A two-dimensional donor in a disc with a harmonic potential and a Neumann wall: local-energy bounds

In effective atomic units, H = −½∇² − 1/r + 0.005r² acts in the 2D continuum region r < 6, with ∂ψ/∂r = 0 at r = 6. States go as e^(imφ). Bound E, the lowest level with m = −2, from both sides. Levels are counted within that sector.

Bounds are rounded outwards (lower ones down, upper ones up). Gaps come from the printed numbers.

Put r = 6x and write the radial function as r² f(x). On 0 < x < 1,
  Hf = [−25x f″ − 125f′ − (300 − 324x³)f]/(1800x).
The boundary condition is f′(1) = −2f(1). If f > 0 inside, E lies between the extremes of the local energy e = Hf/f (Barta). For e to stay finite, f needs f′(0) = −(12/5)f(0) (the cusp).

For f = a₀ + a₁x + a₂x² that means 12a₀ + 5a₁ = 0 and 2a₀ + 3a₁ + 4a₂ = 0, so f = 10 − 24x + 13x². It has a zero between 0 and 3/4, since f(3/4) = −11/16, and gives no bound.

Degree 4 allows:
  f = 15 − 36x + 35x² − 16x³ + 3x⁴,
  f′ = −36 + 70x − 48x² + 12x³,
  f″ = 70 − 96x + 36x²,
  1800x·Hf = 300x − 2100x² + 7260x³ − 12564x⁴ + 11340x⁵ − 5184x⁶ + 972x⁷,
  e = (25 − 175x + 605x² − 1047x³ + 945x⁴ − 432x⁵ + 81x⁶)/(2250 − 5400x + 5250x² − 2400x³ + 450x⁴).
Expand both polynomials in x^j(1 − x)^(6 − j):
j | numerator | denominator | ratio
0 | 25 | 2250 | 0.0111
1 | −25 | 8100 | −0.0031
2 | 105 | 12000 | 0.0088
3 | 123 | 9600 | 0.0128
4 | 59 | 4500 | 0.0131
5 | 12 | 1200 | 0.0100
6 | 2 | 150 | 0.0133
The denominators are positive, so f has no other zero and e is a weighted mean of the ratios. Rows 1 and 6, rounded outwards, prove −0.0031 ≤ E ≤ 0.0134. Subdivision sharpens that to 0.0050 ≤ E ≤ 0.0134, with e least near x = 0.26.

Degree 8 does better:
  f = 1090 − 2616x + 2547x² − 1364x³ + 905x⁴ − 992x⁵ + 741x⁶ − 286x⁷ + 46x⁸,
  f′ = −2616 + 5094x − 4092x² + 3620x³ − 4960x⁴ + 4446x⁵ − 2002x⁶ + 368x⁷,
  f″ = 5094 − 8184x + 10860x² − 19840x³ + 22230x⁴ − 12012x⁵ + 2576x⁶,
  1800x·Hf = 20700x − 48000x² + 38360x³ − 3084x⁴ + 11328x⁵ − 113686x⁶ + 268620x⁷ − 335208x⁸ + 240084x⁹ − 92664x¹⁰ + 14904x¹¹,
  e = (10350 − 24000x + 19180x² − 1542x³ + 5664x⁴ − 56843x⁵ + 134310x⁶ − 167604x⁷ + 120042x⁸ − 46332x⁹ + 7452x¹⁰)/(981000 − 2354400x + 2292300x² − 1227600x³ + 814500x⁴ − 892800x⁵ + 666900x⁶ − 257400x⁷ + 41400x⁸).
Expand both polynomials in x^j(1 − x)^(10 − j):
j | numerator | denominator | ratio
0 | 10350 | 981000 | 0.010550
1 | 79500 | 7455600 | 0.010663
2 | 268930 | 25247700 | 0.010652
3 | 529898 | 50072400 | 0.010583
4 | 689410 | 64646100 | 0.010664
5 | 603039 | 57141000 | 0.010554
6 | 373185 | 35271000 | 0.010581
7 | 160596 | 15125400 | 0.010618
8 | 46028 | 4351500 | 0.010578
9 | 8095 | 766800 | 0.010557
10 | 677 | 63900 | 0.010595
Rows 0 and 4, rounded outwards, prove 0.010550 ≤ E ≤ 0.010665. Subdivision sharpens that to 0.010550 ≤ E ≤ 0.010629, with e least at x = 0.

The next level in the sector is Δ ≈ 0.348 higher. Polynomials fitted to flatten e about a numerical solution's energy, checked exactly, give:
degree | lower | upper | gap/Δ | seconds
4 | 0.0081 | 0.0140 | 0.017 | 0.006
6 | 0.0098 | 0.0114 | 0.0046 | 0.01
8 | 0.0105904 | 0.0105938 | 9.8e-6 | 0.01
10 | 0.01059191 | 0.01059240 | 1.4e-6 | 0.02
13 | 0.01059215237 | 0.01059215306 | 2.0e-9 | 0.03

At E ≈ 0.01059 the eigenfunction's series begins 1 − 2.4x + 2.34x² − 1.25x³ + 0.817x⁴ − 0.888x⁵, and f/1090 begins 1 − 2.4x + 2.34x² − 1.25x³ + 0.830x⁴ − 0.910x⁵. The printed f of degree 8 has ⟨r⟩ ≈ 4.320, against 4.320 for the eigenfunction (both uncertified). Its bounds are 2.3e-4 Δ apart, while its mean energy is only 1.2e-9 Δ above E (from unrounded values).

The sector's lowest level of H + g/r is concave in g, with slope ⟨1/r⟩. Local-energy bounds put it above 0.03575 at g = 0.1, above −0.01504 at g = −0.1 and below 0.01060 at g = 0. The two chords give 0.2515 ≤ ⟨1/r⟩ ≤ 0.2564.